Boundary terms in a cluster bound for the Hubbard model with exchange on the cubic lattice of linked octahedra at n = 1

Spin-½ electrons move on an infinite three-dimensional lattice with sites A, B, C, D, E and F in each cell. Each cell's bonds, with the far end's cell offset in brackets, are of two types:
  α: A–B, A–C, A–E, A–F, B–C, B–D, B–F, C–D, C–E, D–E, D–F, E–F
  β: A–D(1,0,0), B–E(0,1,0), C–F(0,0,1)
Each site has five bonds.

  H = Σ_bonds [−t T_ij + J S_i·S_j] + Σ_sites U d_i,

with T_ij = Σ_σ (c†_iσ c_jσ + h.c.), n_i = n_i↑ + n_i↓, d_i = n_i↑ n_i↓ and S_i the spin at i. Here t = 1, J = 2 and U = 12. There is n = 1 electron per site, and e is the ground-state energy per site.

Take the cluster A000 B000 C000 D000 F001, with sites numbered 1 to 5 in that order. Sites are named by position, so B100 is site B of cell (1,0,0). Which equalities between the means of equivalent operators raise its lower bound on e most, starting from equal weights?

Bounds are rounded outwards (lower ones down, upper ones up). Gaps and percentages come from the printed numbers.

Averaging a ground state over the lattice's symmetries keeps its energy and gives equivalent terms equal means. All sites are equivalent. So if a cluster operator h has the same total coefficient, for each type of term, as one cell of H − μ Σ n_i, then 6e − 6μ = ⟨h⟩, which is at least the lowest level λ of h over all sectors of particle number and Sᶻ. Each bound has its own best μ, and a cluster's means refer to a mixture of the lowest states of h with the right density. The cluster has the bonds α 12 13 23 24 34, β 35. Equal weights give
  h = −2.4(T_12 + T_13 + T_23 + T_24 + T_34) − 3 T_35 + 14.4(d_1 + d_2 + d_3 + d_4 + d_5) + 4.8(S_1·S_2 + S_1·S_3 + S_2·S_3 + S_2·S_4 + S_3·S_4) + 6 S_3·S_5 − μ[1.2(n_1 + n_2 + n_3 + n_4 + n_5)],
and e ≥ −2.4065 at μ ≈ 0.35. The largest sector has 100 states. Some of the means that should agree are (uncertified)
  d_1 0.024, d_2 0.040, d_3 0.055, d_5 0.036;
  T_12 0.634, T_13 0.375, T_23 0.116;
  S_1·S_2 −0.454, S_1·S_3 −0.224, S_2·S_3 0.105;
  n_1 0.992, n_2 1.002, n_3 1.009, n_5 1.006.

Upper bounds come from trial states. Uncorrelated sites, filled at random so as to minimize just the on-site terms, have energy 0. A Hartree–Fock state in a doubled cell (local spins up to 0.48, hardly any net spin) gives e ≤ −1.0287. Separate rods holding 13/15 of the bonds, in matrix-product states of bond dimension 120, give e ≤ −1.1825. A gap is the distance from a lower bound to −1.1825, relative to the energy 1.1825 gained over the uncorrelated sites.

If operators O₁ and O₂ are equivalent in the lattice, a multiple of O₁ − O₂ may be added to h, and the best one forces ⟨O₁⟩ = ⟨O₂⟩. Below, operators are averaged over the permutations generated by (1 4). We write X_ij = Σ_σ (c†_iσ c_jσ + h.c.) n_i,−σ and Y_ij = Σ_σ (c†_iσ c_jσ + h.c.)(n_i,−σ − n_j,−σ)². For the five types of operator whose means disagree most, among simple ones on up to three orbitals, imposing just the most violated relation gives
  n_3 T_12 − n_1 T_23, with mean 0.566: e ≥ −2.2862;
  n_1 S_2·S_3 − n_3 S_1·S_2, with mean 0.562: e ≥ −2.0206;
  S_2·S_3 − S_1·S_2, with mean 0.559: e ≥ −2.0185;
  Y_12 − Y_23, with mean 0.542: e ≥ −2.2731;
  T_12 − T_23, with mean 0.518: e ≥ −2.2904.
Each step below makes such trials and keeps the best, reoptimizing all coefficients. An arrow is a translation, and ~ another symmetry.
step | O₁ | O₂ | their sites | ⟨O₁⟩, ⟨O₂⟩ before | both after | lower bound | its rise as a share of the starting gap
1 | S_2·S_3 | S_1·S_2 | B000 C000 ~ A000 B000 | 0.105, −0.454 | −0.294 | −2.0185 | 32%
2 | S_2·S_5 | S_1·S_5 | B000 F001 ~ A000 F001 | 0.197, −0.141 | 0.107 | −1.9814 | 3.0%
3 | Y_12 | Y_13 | A000 B000 ~ A000 C000 | 0.451, 0.293 | 0.366 | −1.9702 | 0.9%
4 | n_2 d_3 | n_3 d_1 | B000 C000 ~ C000 A000 | 0.047, 0.011 | 0.020 | −1.9270 | 3.5%
5 | n_1 | n_3 | A000 ~ C000 | 1.021, 0.966 | 1.010 | −1.8973 | 2.4%
6 | n_1 n_3 | n_2 n_3 | A000 C000 ~ B000 C000 | 1.002, 0.942 | 0.975 | −1.8790 | 1.5%
7 | X_53 | X_35 | F001 C000 ~ C000 F001 | 0.316, 0.221 | 0.256 | −1.8736 | 0.4%
8 | n_3 T_12 | n_1 T_23 | C000 A000 B000 ~ A000 B000 C000 | 0.407, 0.297 | 0.368 | −1.8694 | 0.3%
9 | d_3 | d_5 | C000 ~ F001 | 0.039, 0.014 | 0.034 | −1.8492 | 1.7%

At step 4 the largest mismatch, 0.039 between Y_13 and Y_23, would have gained 0.0007, against 0.0432 for the one kept. Steps 2, 3, 4, 6, 7 and 8 bring in operators that h did not contain. Rounded to three decimals, the final certificate, at μ = 4.475, adds to h
  3.991(S_2·S_3 − S_1·S_2) + 0.589(S_2·S_5 − S_1·S_5) + 2.383(Y_12 − Y_13) + 27.188(n_2 d_3 − n_3 d_1) + 6.115(n_1 − n_3) + 3.51(n_1 n_3 − n_2 n_3) + 1.521(X_53 − X_35) + 0.493(n_3 T_12 − n_1 T_23) + 7.201(d_3 − d_5).
With 0, 1, 2, … electrons the lowest levels are about 0.00, −14.70, −31.08, −36.90, −37.944, −37.945, −37.45, −37.946, −35.10, −20.55, 18.30. The proved minimum gives e ≥ [−37.9461 + 4.475 × 6]/6 ≥ −1.8494. A separate certificate, not shown, has less rounded coefficients, and its own minimum over all particle numbers gives −1.8492.

Optimizing the weights of H's terms imposes 10 relations and gives −1.8385. Whole families, with P_ij = c†_i↑ c†_i↓ c_j↓ c_j↑ + h.c., S_ij = ½ c†_i σ c_j + h.c. (σ being the Pauli matrices) and R_kij = c†_k↑ c†_k↓ (c_i↓ c_j↑ + c_j↓ c_i↑) + h.c., add to that:
family | more relations | lower bound | share of that gap closed
+ S_k·S_ij | 8 | −1.8097 | 4.4%
+ Y_ij | 3 | −1.8208 | 2.7%
+ X_ij | 8 | −1.8235 | 2.3%
+ d_k S_i·S_j | 8 | −1.8264 | 1.8%
+ n_k T_ij | 8 | −1.8280 | 1.6%
+ d_k T_ij | 8 | −1.8287 | 1.5%
+ R_kij | 8 | −1.8289 | 1.5%
+ n_i n_j | 3 | −1.8301 | 1.3%
+ n_i d_j | 8 | −1.8302 | 1.3%
+ n_k n_i n_j | 2 | −1.8309 | 1.2%
+ P_ij | 3 | −1.8319 | 1.0%
+ n_k S_i·S_j | 8 | −1.8341 | 0.7%
+ S_i·S_j | 1 | −1.8363 | 0.3%
+ d_i d_j | 3 | −1.8367 | 0.3%
+ T_ij | 1 | −1.8372 | 0.2%
+ the families on up to two orbitals together | 30 | −1.8031 | 5.4%
+ the families on up to three orbitals together | 80 | −1.7720 | 10%
The first eight families' largest mismatches at the optimized weights are S_2·S_14 0.111 against S_3·S_14 −0.104; Y_12 0.361 against Y_13 0.288; X_15 0.094 against X_25 0.006; d_5 S_1·S_3 −0.001 against d_5 S_2·S_3 −0.010; n_2 T_15 −0.015 against n_1 T_25 −0.099; d_1 T_34 0.010 against d_1 T_24 −0.004; R_513 0.002 against R_523 −0.018; n_2 n_5 0.993 against n_1 n_5 0.984.
The last row took 13 s from a warm start, and the nine chosen relations reach 88% of its gain over their starting point.

The gap 0.5895 of the best bound splits among the terms of H by the difference of their uncertified means:
term | coefficient per site | mean in the bound | in the best trial state | part of the gap
d_i | 12 | 0.02695 | 0.01725 | −0.1164
T_ij on α bonds | −2 | 0.29862 | 0.21049 | 0.1763
S_i·S_j on α bonds | 4 | −0.19339 | −0.15905 | 0.1374
T_ij on β bonds | −0.5 | 0.50580 | 0.19174 | 0.1570
S_i·S_j on β bonds | 1 | −0.47171 | −0.23647 | 0.2352

Result: −1.7720 ≤ e ≤ −1.1825, a gap of 50%. The lower bound comes from adding the families on up to three orbitals together, by a separate certificate that is not shown. The best mean-field energy found, −1.0287, is too high by 0.1538 to 0.7433.